Closed-form bounds for a benzenoid C₃₄H₂₀ hydrocarbon of eight rings in the Hubbard model

The molecule is C₃₄H₂₀, with the SMILES c1ccc2c(c1)ccc1cc3c(ccc4cc5ccc6ccc7ccccc7c6c5cc43)cc12. Its 34 carbons, numbered in that order, have one π orbital each, and the 41 bonds are 1–2–3–4–5–6, 7–8–…–32, 33–34, 1–6, 4–34, 5–7, 9–34, 11–32, 12–33, 15–32, 17–30, 20–29 and 23–28. The Hamiltonian is H = −t Σ hᵢⱼ + U Σ nᵢ↑nᵢ↓, where hᵢⱼ = Σσ (c†ᵢσ cⱼσ + h.c.) hops along a bond. Here t = 1 and U = 2, so energies are in units of t.

We bracket E₀, the lowest energy of this finite lattice model with 34 π electrons, from the bond graph and its spectrum. Working figures are rounded, while bounds come from interval arithmetic.

Bounds are rounded outwards (lower ones down, upper ones up), and working figures to the nearest. Gaps and percentages come from the printed bounds.

The graph is bipartite, with the 17 atoms 1, 3, 5, 8, 10, 12, 14, 16, 18, 20, 22, 24, 26, 28, 30, 32 and 34 on one sublattice and 17 on the other, so by Lieb's theorem the ground state has spin 0. Its adjacency matrix A has no zero eigenvalues, and the eigenvalues are ±x, where y = x² solves y¹⁷ − 41y¹⁶ + 758y¹⁵ − … − 2116 = 0. So x = 2.570, 2.467, 2.287, 2.051, 1.831, 1.657, 1.497, 1.486, 1.328, 1.305, 1.161, 1.110, 0.885, 0.772, 0.656, 0.536 and 0.427. Dropping the repulsion gives E₀ ≥ −2Σx ≥ −48.052.

At half filling the repulsion equals Σ(nᵢ − 1)². Give each atom all of its repulsion and half of each hop. Its d neighbours act as one orbital with hopping √d/2, so that star's lowest energy is 0.5 − √(0.25 + d). With 20 of degree 2 and 14 of degree 3, E₀ ≥ −20×1.0000 − 14×1.3028 = −38.2392.

Langer and Mattis's bound splits H − 17 by spin, into two copies of Tσ + 0.5Σsᵢ(nᵢσ − ½), where Tσ is one spin's hopping and sᵢ = 2nᵢ,−σ − 1 = ±1 is conserved. With s the diagonal matrix of those signs, each is at least −½tr√(A² + 0.25 − 0.5(As + sA)). Changing sign on one sublattice reverses only the last term, so by concavity it can be dropped:
E₀ ≥ 17 − tr√(A² + 0.25) ≈ 17 − 2(2.618 + 2.517 + 2.341 + 2.111 + 1.898 + 1.731 + 1.578 + 1.568 + 1.419 + 1.398 + 1.264 + 1.217 + 1.016 + 0.920 + 0.825 + 0.733 + 0.658) = −34.624, and the certified bound is E₀ ≥ −34.624.

Counting closed walks avoids the eigenvalues. From tr A² = 82, Jensen's inequality gives E₀ ≥ 17 − 34√(41/17 + 0.25) ≥ −38.471. The graph has 41 bonds, 62 two-bond paths, 94 three-bond paths, 14 three-armed stars and eight 6-cycles, so tr A⁴ = 2×41 + 4×62 = 330 and tr A⁶ = 2×41 + 12×62 + 6×94 + 12×14 + 12×8 = 1654. The Gauss rule with these moments of y = x² has nodes at the roots of 562y² − 3647y + 3341, 1.10387 and 5.38545, with weights 23.61402 and 10.38598. It can only overestimate √(y + 0.25), whose fourth derivative is negative, so E₀ ≥ −35.132, which recovers 87% of the 3.847 that Jensen lost.

From above, the free determinant has double occupancy 1/4 on each atom, so E₀ ≤ 17 − 2Σx ≤ −31.051.

The free determinant Φ can also be mixed with Σ(nᵢ↑ − ½)(nᵢ↓ − ½)Φ. Φ's bond orders pᵢⱼ = (sign A)ᵢⱼ run from 0.443 on 11–32 to 0.783 on 13–14. Before rounding, they have Σp⁴ = 5.729 over all pairs and Σp³ = 8.870 over bonds. By Wick's theorem the new state has norm² v = (34 + 2×5.729)/16 = 2.841, and lies (48.052 + 2×8.870)/(4v) = 5.790 above Φ. This two-state mixture has about −31.052 + 2.895 − √(2.895² + 4v), and gives E₀ ≤ −32.600.

With the two-state mixture, −34.624 ≤ E₀ ≤ −32.600, a gap of 6.2% of that state's binding energy from separate atoms. Redoing the closed-form constructions at other U gives:

U | E₀ ≥ | ≤ free determinant | ≤ two-state mixture | gap to the best of these
0.25 | −45.988 | −45.926 | −45.957 | 0.067%
0.5 | −44.045 | −43.801 | −43.921 | 0.28%
1 | −40.504 | −39.551 | −40.006 | 1.2%
3 | −30.005 | −22.551 | −25.483 | 18%
4 | −26.320 | −14.051 | −18.494 | 42%